Delsarte–Yudin and Cohn–Woo three-point bounds for 11 particles on the sphere S⁷ with the logarithmic repulsion −ln r

N = 11 classical particles lie on the unit sphere in ℝ⁸, and r is the chord between two. The energy E sums −ln r over all 55 pairs, and E₀ is its minimum.

Bounds are rounded outwards (lower ones down, upper ones up). The percentages that pairs and triples leave or close come from the printed bounds.

With t = x·y = 1 − r²/2, a pair has f(t) = −½ ln(2 − 2t). The zonal polynomials of S⁷ are P₁ = t, P₂ = (8t² − 1)/7, P₃ = (10t³ − 3t)/7, P₄ = (40t⁴ − 20t² + 1)/21, … By the addition theorem, each structure factor S_k = 1 + (2/11) Σ_pairs P_k(t) is a sum of squares. For h = Σ c_k P_k,
E = 60.5 c₀ − 5.5 h(1) + Σ_pairs (f − h) + 5.5 Σ_(k≥1) c_k S_k,
so E₀ ≥ 60.5 c₀ − 5.5 h(1) if h ≤ f and c₁, c₂, … ≥ 0.

Where should h touch f? The uniform moments are ⟨t^j⟩ = 0, 1/8, 0, … If S₁ to S_m vanished, a particle's 10 partners would have Σ t^j = 11⟨t^j⟩ − 1 = −1, 3/8, −1, … up to j = m. Rule m, the Gauss or Radau quadrature for these sums, puts w partners at each root t of a polynomial. As f's derivatives are nonnegative, its Hermite interpolant there is an h ≤ f. Each has c_k ≥ 0, and proves E₀ ≥ 5.5 Σ w f. The last column is the rule's own 1 + Σ w P_(m+1)(t), which no real configuration can make negative. All entries are calculated from the unrounded t and w.
m | polynomial | t (w) | f(t) | lower bound | S_(m+1)
1 | 10t + 1 | −1/10 (10) | −0.3942 | −21.683 | −0.31
2 | (t + 1)(72t + 5) | −1 (0.33), −0.069 (9.67) | −0.6931, −0.3801 | −21.4732 | 0.95
At m = 3, 16t² + 56t + 5 has a root outside (−1, 1). Rule 2 has S₄ = 1.7, S₅ = 0.52, S₆ = 1.2, S₇ = 0.77, S₈ = 1.4, and nothing negative up to k = 14, so by duality those degrees add nothing.

For an explicit h of degree 2, round the nodes to −1, −0.1, −0.1 (doubled where h is tangent). Calculated unrounded and shown to 6 decimals, f's divided differences are
order 0: −0.693147, −0.394229, −0.394229
order 1: 0.332132, 0.454545
order 2: 0.136015
h = −0.693147 + 0.332132(t + 1) + 0.136015(t + 1)(t + 0.1)
= −0.347414 + 0.481749t + 0.136015t²
= −0.330412 + 0.481749 P₁ + 0.119013 P₂.
Here f − h = (t + 1)(t + 0.1)² f⁽³⁾(ξ)/6 ≥ 0, h(1) = 0.27035 and E₀ ≥ −21.477.

Could real particles follow rule 2? Call its shells A, B. The polynomials ℓ_a = Σ ℓ_ak P_k that are 1 on shell a and 0 on the others are −0.0746 − 1.0746 P₁, 1.0746 + 1.0746 P₁. Sums of their products would be uniform averages, so a pair in shell c, at t, would carry 11 Σ ℓ_ak ℓ_bk P_k(t)/n_k − ℓ_a(1)δ_bc − ℓ_b(1)δ_ac triangles with the other sides a and b, where n_k = 1, 8 counts harmonics. The table uses the unrounded t and ℓ.
ab on c | Gram determinant | count
AA on A | −4 | 0.772
AB on A | −1.144 | −1.444
BB on A | −0.019 | 11.115
AA on B | −1.144 | −0.049
AB on B | −0.019 | 0.377
BB on B | 0.985 | 8.294
The count is negative for AB on A and AA on B. The count is positive, although a negative determinant forbids the triangle, for AA on A, BB on A and AB on B.

For three distinct particles x, y, z let u = x·y, v = x·z, p = y·z − uv and q = (1 − u²)(1 − v²). The zonal polynomials of the azimuths about x become Q₀ = 1, Q₁ = p, Q₂ = (7p² − q)/6, Q₃ = (3p³ − pq)/2, Q₄ = (33p⁴ − 18p²q + q²)/16, Q₅ = (143p⁵ − 110p³q + 15pq²)/48, … Averaged over triples, M_k[i, j] = 9⟨u^i v^j Q_k⟩ + ⟨u^(i+j) (1 − u²)^k⟩ is positive semidefinite, by the same addition theorem, and the Gram determinant requires q ≥ p². A semidefinite program adds this up to total degree D, and interval arithmetic verifies its bound.
D | moments | nearest shells t (w) with w > 0.06, uncertified | lower bound | seconds
4 | 10 | −1 (0.3), −0.11 (5.4), −0.02 (4.2) | −21.4495 | 0.1
6 | 22 | −0.83 (0.5), −0.1 (5.9), −0.0001 (3.6) | −21.4316 | 0.3
8 | 40 | −1 (0.2), −0.24 (3.3), 0 (6.5) | −21.4127 | 1.0
10 | 66 | −1 (0.2), −0.24 (3.3), 0 (6.5) | no gain | 0.4
12 | 101 | −1 (0.2), −0.24 (3.3), 0 (6.5) | no gain | 1.8

The best of 1000 numerical descents has, numerically, 2 kinds of site (8 + 3). Its pairs lie at t = −1/2 (×3), −1/3 (×12), 0 (×40), where f = −0.5493, −0.4904, −0.3466. Its verified energy gives −21.4127 ≤ E₀ ≤ −21.3958. Random positions average −16.958, so the correlation energy (the amount that the upper bound saves) is 4.438. Pairs alone leave 1.7% of the correlation energy. Triples close 30.6% of that at D = 4, 53.7% at D = 6, 78.2% at D = 8, 78.2% at D = 10 and 78.2% at D = 12, leaving 0.38%.

At D = 6 the gain over pairs (uncertified) falls to 13% without M₁ and 22% without M₂. It stays above 95% without any one of q ≥ p², M₀ and M₃. At D = 8, S₁ to S₄ are 0, 0.023, 1.1, 1.5 in the relaxed optimum (where 0 means under 10⁻⁴) and 0, 0.0043, 1.2, 1.2 in the trial. On the trial, the certificate's slack comes from M₂ (84%), penalized triangles (9%), pairs off the contacts (7%) and smaller terms (under 1%). No pair's slack can exceed the gap, so interval bounds on it show that a ground state has every r ≥ 0.6.